First hole band in a continuum model of MoSe₂/WS₂ at 2°

Take a moiré period of 6.2 nm and a mass of 0.6 mₑ, rounded so that a wave p = (h, j), in reciprocal vectors 60° apart, costs 87|p|² = 87(h² + hj + j²) meV. Summing over g = (1, 0), (−1, 1), (0, −1), and with illustrative couplings, one valley's holes see −30 Σ cos(g·r + 55°). K is (1/3, 1/3). With bands E₁(k) ≤ E₂(k) ≤ …, bound the first one's width W and the gap Δ = min E₂ − max E₁.

Bounds not marked as approximate are rounded outwards (lower ones down, upper ones up), scaled squared distances up and margins down. Percentages and bounds on W and Δ come from the printed numbers.

The potential is at least −51.7, so H ≥ 87|p|² − 51.7. Using that on the waves beyond a cutoff, in the Schur complement, gives a lower matrix to set against Ritz's. At Γ and ±K, combine each wave with its turns by 120°, which takes (1, 0) to (−1, 1), and by 240°, weighted by 1, ωᵐ and ω²ᵐ, with ω = exp(2πi/3). H conserves this rotation index m, and the waves with |p|² ≤ 1/3 give these small matrices:

k | m | diagonal entry | lowest level ≤ | with more waves
Γ | 0 | 0 | 0 | [−11.1, −11.0]
Γ | 1 | – | – | [70.0, 70.1]
Γ | 2 | – | – | [70.0, 70.1]
K | 0 | 29 − 30 cos 55° ≈ 11.79 | 11.8 | [7.0, 7.1]
K | 1 | 29 − 30 cos 175° ≈ 58.89 | 58.9 | [45.0, 45.1]
K | 2 | 29 − 30 cos 295° ≈ 16.32 | 16.4 | [12.8, 12.9]

Time reversal gives −K the levels of K, with m = 1 and 2 exchanged. In the whole zone |k| ≤ 1/√3, and one lower matrix serves for all levels below 58 if the omitted waves lie higher:

waves | omitted waves at least | upper − lower for E₁ and E₂ at the corners
13 | 87(√4 − 1/√3)² − 51.7 ≈ 124 | up to about 3.4
19 | 87(√7 − 1/√3)² − 51.7 ≈ 321 | up to about 0.036
37 | 87(√12 − 1/√3)² − 51.7 ≈ 673 | up to about 5.9×10⁻⁵

The symmetry k → −k, the rotations and a mirror with complex conjugation leave 1/12 of the zone, a triangle with corners Γ = (0, 0), M = (1/2, 0) and K = (1/3, 1/3). Cut it into cells, and let μ ≤ E₁ be the lower matrix's least eigenvalue. For any point c, μ − 87|k − c|² is concave in k, so its least value at the corners bounds the whole cell. With rounded entries, four triangles give E₁ ≥ −11.2:

corners | μ there | c | 87 × squared distance to c | least difference
Γ, (1/4, 0), (1/12, 1/12) | −11.1, −6.5, −9.5 | (0.02, 0) | 0.1, 4.7, 1.5 | −11.2
(1/12, 1/12), (1/4, 0), (1/6, 1/6) | −9.5, −6.5, −5.1 | (1/12, 1/12) | 0, 1.9, 1.9 | −9.5
(1/6, 1/6), M, K | −5.1, 2.3, 7.0 | (1/6, 1/6) | 0, 7.3, 7.3 | −5.1
(1/4, 0), M, (1/6, 1/6) | −6.5, 2.3, −5.1 | (0.24, 0.02) | 0.1, 5.5, 1.5 | −6.6

From above, freeze each cell's lowest state at its centre. Its energy is convex in k, so the corners prove E₁ ≤ 10.1:

corners | frozen state's energy there
Γ, M, (1/6, 1/6) | −9.8, 7.9, −4.8
(1/6, 1/6), (1/3, 1/12), (1/4, 1/4) | −4.7, −0.7, 2.1
(1/4, 1/4), (1/3, 1/12), K | 2.0, −0.2, 10.1
(1/3, 1/12), M, K | 0.7, 3.4, 9.6

E₂ is bounded from below like E₁, after adding to the lower matrix a large multiple of the projector on the centre's lowest state, which has rank one. Conversely, E₁ ≤ −11.029 at Γ, E₁ ≥ 7.035 at K and E₂ ≤ 12.831 at K, so Δ ≤ 5.796 and W ≥ 18.064. The slack is the distance to that, as a share of it. Now bisect the worst cell repeatedly, each half keeping its parent's bound if that is better. Here the corner values and distances aren't rounded.

triangles, at most | min E₁ ≥ | max E₁ ≤ | min E₂ ≥ | W ≤ | slack | time
4 | −11.1 | 10.1 | 10.8 | 21.2 | 17% | 0.1 s
16 | −11.07 | 7.26 | 12.65 | 18.33 | 1.5% | 0.4 s
64 | −11.066 | 7.036 | 12.830 | 18.102 | 0.21% | 1.3 s

So 18.064 ≤ W ≤ 18.102 and 5.794 ≤ Δ ≤ 5.796 meV. The band is isolated, with Δ/W ≥ 0.32, and has m = 0, 0 and 0 at Γ, K and −K.

As the amplitude varies from its 30 meV, these are the lowest state's m and the least margin by which it lies below the next:

amplitude | Γ | K | −K
2 | 0, by 85 | 0, by 0.30 | 0, by 0.30
6 | 0, by 81 | 0, by 0.96 | 0, by 0.96
20 | 0, by 72 | 0, by 3.6 | 0, by 3.6
60 | 0, by 58 | 0, by 13 | 0, by 13